Temple and Lehmann bounds for the Gaussian well in the s wave

In the continuum in three dimensions, H = −∇² + V(r) (ħ = 1, mass ½), with V(r) = −25e^(−r²). Bound the lowest level E with ℓ = 0, using N-term polynomials in r times r e^(−2.5r) or in r² times r e^(−1.75r²) as reduced radial functions. Errors are relative to the binding energy.

Bounds are rounded outwards (lower ones down, upper ones up), and Temple's parameter ρ is rounded down. Errors and the gap come from the printed numbers.

Temple's bound, E ≥ ⟨H⟩ − σ²/(ρ − ⟨H⟩) with σ² = ⟨H²⟩ − ⟨H⟩², follows from (H − E)(H − ρ) ≥ 0. It needs a ρ above ⟨H⟩ and no higher than the rest of this sector's spectrum. Interval arithmetic shows V ≥ −0.021 − 26.312781 sech²(1.1r). That Pöschl–Teller potential, a constant plus α²s(s − 1)/sinh²(αr) − α²b(b + 1) sech²(αr) with α = 1.1, s = 1 and b = 4.19, adds −α²(b − s − 2n)² to that constant for n nodes. It therefore has its second level at −0.021 − (1.1·1.19)² ≈ −1.73, so take ρ = −1.8. For reference, node counting gives −11.9651848 < E < −11.9651847. The tables give the N-term Ritz upper bound, that state's variance and Temple bound, and Lehmann's lower bound. Brackets give errors from the middle of the node count's interval.

For u = r e^(−2.5r), Hu/u = 5/r − 6.25 − 25e^(−r²). ⟨1/r⟩ = 5/2 = 2.5 and ⟨e^(−r²)⟩ ≈ 0.690648, so ⟨H⟩ ≈ −11.0162. The square is 25/r² − 62.5/r + 39.0625 − 250e^(−r²)/r + 312.5e^(−r²) + 625e^(−2r²), so ⟨H²⟩ ≈ 312.50 − 156.25 + 39.06 − 514.75 + 215.83 + 334.09 ≈ 230.5 and σ² ≈ 109.1. Temple subtracts 109.1/9.216 ≈ 11.84.
With u normalized and ru added, the matrices of 1, H and H² are S ≈ [[1, 0.6], [0.6, 0.48]], H ≈ [[−11.0162, −7.06001], [−7.06001, −4.12427]] and G ≈ [[230.477, 49.4428], [49.4428, 60.3969]]. From the unrounded entries, Ritz's equation is λ² + 7.83359λ − 36.7498 ≈ 0. Lehmann's bound, the best Temple bound in the span, is the root below ρ of det(G − ρH − λ(H − ρS)), here λ² − 128.759λ − 1716.94 ≈ 0.
N | Ritz | its σ² | its Temple bound | Lehmann
1 | −11.01 (8.0%) | 109 | −22.9 (91%) | −22.9 (91%)
2 | −11.13 (7.0%) | 64.2 | −18.1 (51%) | −12.19 (1.9%)
3 | −11.81 (1.3%) | 4.07 | −12.22 (2.1%) | −12.11 (1.2%)
4 | −11.939 (0.22%) | 8.06 | −12.74 (6.5%) | −12.11 (1.2%)
6 | −11.952 (0.11%) | 2.37 | −12.19 (1.9%) | −11.987 (0.18%)
8 | −11.96464 (0.0046%) | 0.262 | −11.991 (0.22%) | −11.9717 (0.054%)
At N = 8 (1 s), the Ritz state's innermost 1% of probability carries 86% of σ², and its outermost 1% carries 2%.

For u = r e^(−1.75r²), Hu/u = 10.5 − 12.25r² − 25e^(−r²). ⟨r²⟩ = 3/7 ≈ 0.42857143 and ⟨e^(−r²)⟩ = 7√7/27 ≈ 0.68593553, so ⟨H⟩ ≈ −11.898388. The square is 110.25 − 257.25r² + 150.0625r⁴ − 525e^(−r²) + 612.5r²e^(−r²) + 625e^(−2r²), so ⟨H²⟩ ≈ 110.2500 − 110.2500 + 45.9375 − 360.1162 + 140.0452 + 317.2766 ≈ 143.1431 and σ² ≈ 1.5715. Temple subtracts 1.5715/10.098 ≈ 0.15562.
Adding r²u gives S ≈ [[1, 0.428571], [0.428571, 0.306122]], H ≈ [[−11.8984, −4.96613], [−4.96613, −1.99706]] and G ≈ [[143.143, 60.5962], [60.5962, 26.8955]]. From the unrounded entries, Ritz's equation is λ² + 11.29236λ − 7.355664 ≈ 0. Lehmann's is λ² + 7.368151λ − 56.08330 ≈ 0.
N | Ritz | its σ² | its Temple bound | Lehmann
1 | −11.898388 (0.56%) | 1.571484 | −12.055 (0.75%) | −12.055 (0.75%)
2 | −11.9099 (0.46%) | 1.30 | −12.039 (0.62%) | −12.031 (0.55%)
3 | −11.96409 (0.0091%) | 0.0447 | −11.9685 (0.028%) | −11.9684 (0.027%)
4 | −11.9641 (0.0091%) | 0.0408 | −11.9682 (0.025%) | −11.9671 (0.016%)
6 | −11.965147 (0.00032%) | 0.00173 | −11.96532 (0.0011%) | −11.965264 (0.00066%)
8 | −11.9651827 (0.000017%) | 0.000104 | −11.9651930 (0.000069%) | −11.9651891 (0.000036%)
At N = 8 (70 ms), the Ritz state's innermost 1% of probability carries 4% of σ², and its outermost 1% carries 55%. The node count's ρ = −1.1 would take Lehmann's bound to −11.9651877 (0.000025%).

With ρ = −1.8, the tables give at best −11.9651891 ≤ E ≤ −11.9651827, a gap of 0.000053%.